⁶⁴Ga in the p3/2–f5/2–p1/2 shell model with pairing and quadrupole forces, spin 0

⁶⁴Ga is modelled as three protons and five neutrons outside an inert ⁵⁶Ni core, in the finite basis of the orbits 1p3/2, 0f5/2 and 1p1/2 at ε = 0, 0.8 and 1.1 MeV. They interact only through isovector pairing of time-reversed states, with G = 0.3 MeV (so that a J = 0 pair in one orbit gains (j + ½)G), and the force −0.05 MeV·(r₁r₂/b²)² P₂(cos θ₁₂) between distinct nucleons, for oscillator orbitals of length b. Bound E, the lowest of the 836 levels with spin I = 0.

Bounds are rounded outwards (lower ones down, upper ones up). Gaps come from the printed numbers, and each set of other percentages is rounded to sum to 100%, counting any unlisted rest.

Diagonal elements of the interaction V, in MeV:
p3/2–p3/2, J = 0…3: −0.80, −0.04, 0.12, −0.04
p3/2–f5/2, J = 1…4: −0.17, 0.05, 0.10, −0.07 (T = 0) and −0.15, −0.004, 0.15, −0.04 (T = 1)
p3/2–p1/2, J = 1, 2: −0.20, −0.04 (T = 0) and 0.20, 0.04 (T = 1)
f5/2–f5/2, J = 0…5: −1.13, −0.15, −0.02, 0.10, 0.12, −0.08
f5/2–p1/2, J = 2, 3: 0.03, −0.14 (T = 0) and −0.03, 0.14 (T = 1)
p1/2–p1/2, J = 0, 1: −0.30, 0
Between J = 0 pairs in p3/2, f5/2, p1/2, V ≈ [−0.80, −0.78, −0.71; −0.78, −1.13, −0.76; −0.71, −0.76, −0.30].

Average over all determinants of protons (p3/2)³, neutrons (p3/2)⁴ (f5/2)¹. Pair counts times means of the unrounded V, isospin 0 then 1, are 7.5·(−0.0405) + 13.5·(−0.0325) for p3/2–p3/2 and 1.5·(−0.0100) + 5.5·0.0100 for p3/2–f5/2. With Σε = 0.8, this centroid, taken without regard to spin, is 0.10.

H is the sum over 28 pairs of V + (ε₁ + ε₂)/7, whose lowest eigenvalues, with their (J, T), are at least −2.142 (0, 1), −0.356 (1, 0), −0.302 (1, 0) and −0.213 (2, 0). So E ≥ 28·(−2.142) ≥ −59.98. By Yang's bound one pair state holds at most 8·18/(2·24) = 3 pairs, so filling the multiplets gives E ≥ 9·(−2.142) + 9·(−0.356) + 9·(−0.302) + 1·(−0.213) ≥ −25.42.

Minimizing ⟨H⟩ over two-body density matrices that obey necessary conditions gives a lower bound. Coupled to good angular momentum, the matrix has 63 entries, with ⟨I²⟩ = 0 and ⟨T²⟩ ≥ 2. D, Q and G require ⟨O†O⟩ ≥ 0 for O = aa, a†a† and a†a, and T1 and T2 require ⟨O†O + OO†⟩ ≥ 0 for a†a†a† and a†a†a, in blocks labelled by the rank and isospin of O. Where a row's optimum clearly violates a block not yet imposed, one is named. The last row gives up isospin averaging, to fix exactly Z = 3 valence protons.
conditions | blocks, largest size | E ≥ | gap | violated eigenvalue | time
D | 10, 5 | −37.77 | 1055% | G(1, 0): −2.6 | 30 ms
DQ | 20, 5 | −37.77 | 1055% | G(1, 0): −2.6 | 40 ms
DG | 22, 8 | −6.94 | 115% | T2(1/2, 1/2): −0.17 | 0.1 s
DQG | 32, 8 | −6.94 | 115% | T2(1/2, 1/2): −0.17 | 0.1 s
+T1 | 45, 22 | −6.83 | 111% | T2(5/2, 1/2): −0.14 | 0.3 s
+T2 | 60, 66 | −4.65 | 45% | – | 2 s
+sharp Z | 64, 130 | −4.57 | 42% | – | 15 s
From above, diagonalization (20,564 states, 2 s) gives −3.18. So −4.57 ≤ E ≤ −3.18 MeV, with the lower bound from the +sharp Z row, whose own certificate isn't printed. Gaps to that upper bound are shares of 3.28 MeV, the trial state's gain below the centroid.

In the trial state, the DQG certificate's squares make up its gap of 3.76 MeV (D 37%, G 36%, T² 27%). Of its 12 G blocks, these matter most. Listed, from unrounded values, are the lowest eigenvalue at the DQ optimum, the MeV lost if the block is dropped, its squares' value in the trial state, and the main transitions in its leading square (where that is well determined).
block | eigenvalue | loss | value | transitions
(1, 0) | −2.64 | 2.1 | 0.09 | –
(3, 0) | −1.81 | 1.1 | 0.14 | 37% f5/2→p3/2, 28% f5/2→f5/2, 22% p3/2→f5/2
(2, 0) | −2.18 | 0.64 | 0.13 | 34% f5/2→p1/2, 34% p1/2→f5/2, 20% f5/2→p3/2
(1, 1) | −0.98 | 0.46 | 0.81 | 40% f5/2→p3/2, 34% p1/2→p1/2, 14% f5/2→f5/2
(5, 0) | −0.45 | 0.38 | 0.04 | 100% f5/2→f5/2
(4, 0) | −0.96 | 0.34 | 0.05 | 71% f5/2→p3/2, 29% p3/2→f5/2
(0, 0) | 2.41 | 0.0074 | 0.04 | –

The orbits' occupations (uncertified), and the number of pairs in the fullest J = 0 isotriplet:
optimum | p3/2 | f5/2 | p1/2 | pairs
DQ | 2.41 | 3.82 | 1.76 | 19.23
DQG | 3.49 | 3.47 | 1.05 | 3.48
+T1 | 3.34 | 3.67 | 0.99 | 3.49
+T2 | 4.38 | 2.91 | 0.70 | 3.02
diagonalization | 4.33 | 2.98 | 0.69 | 2.84

With ⟨H⟩ ≤ −3.18 added, the last rung proves that the lowest state has, on average, 2.03 to 6.27 nucleons in p3/2, 0.92 to 5.24 in f5/2 and 0.00 to 2.41 in p1/2. So p3/2 holds at least 0.73 fewer than the 7 of simple filling.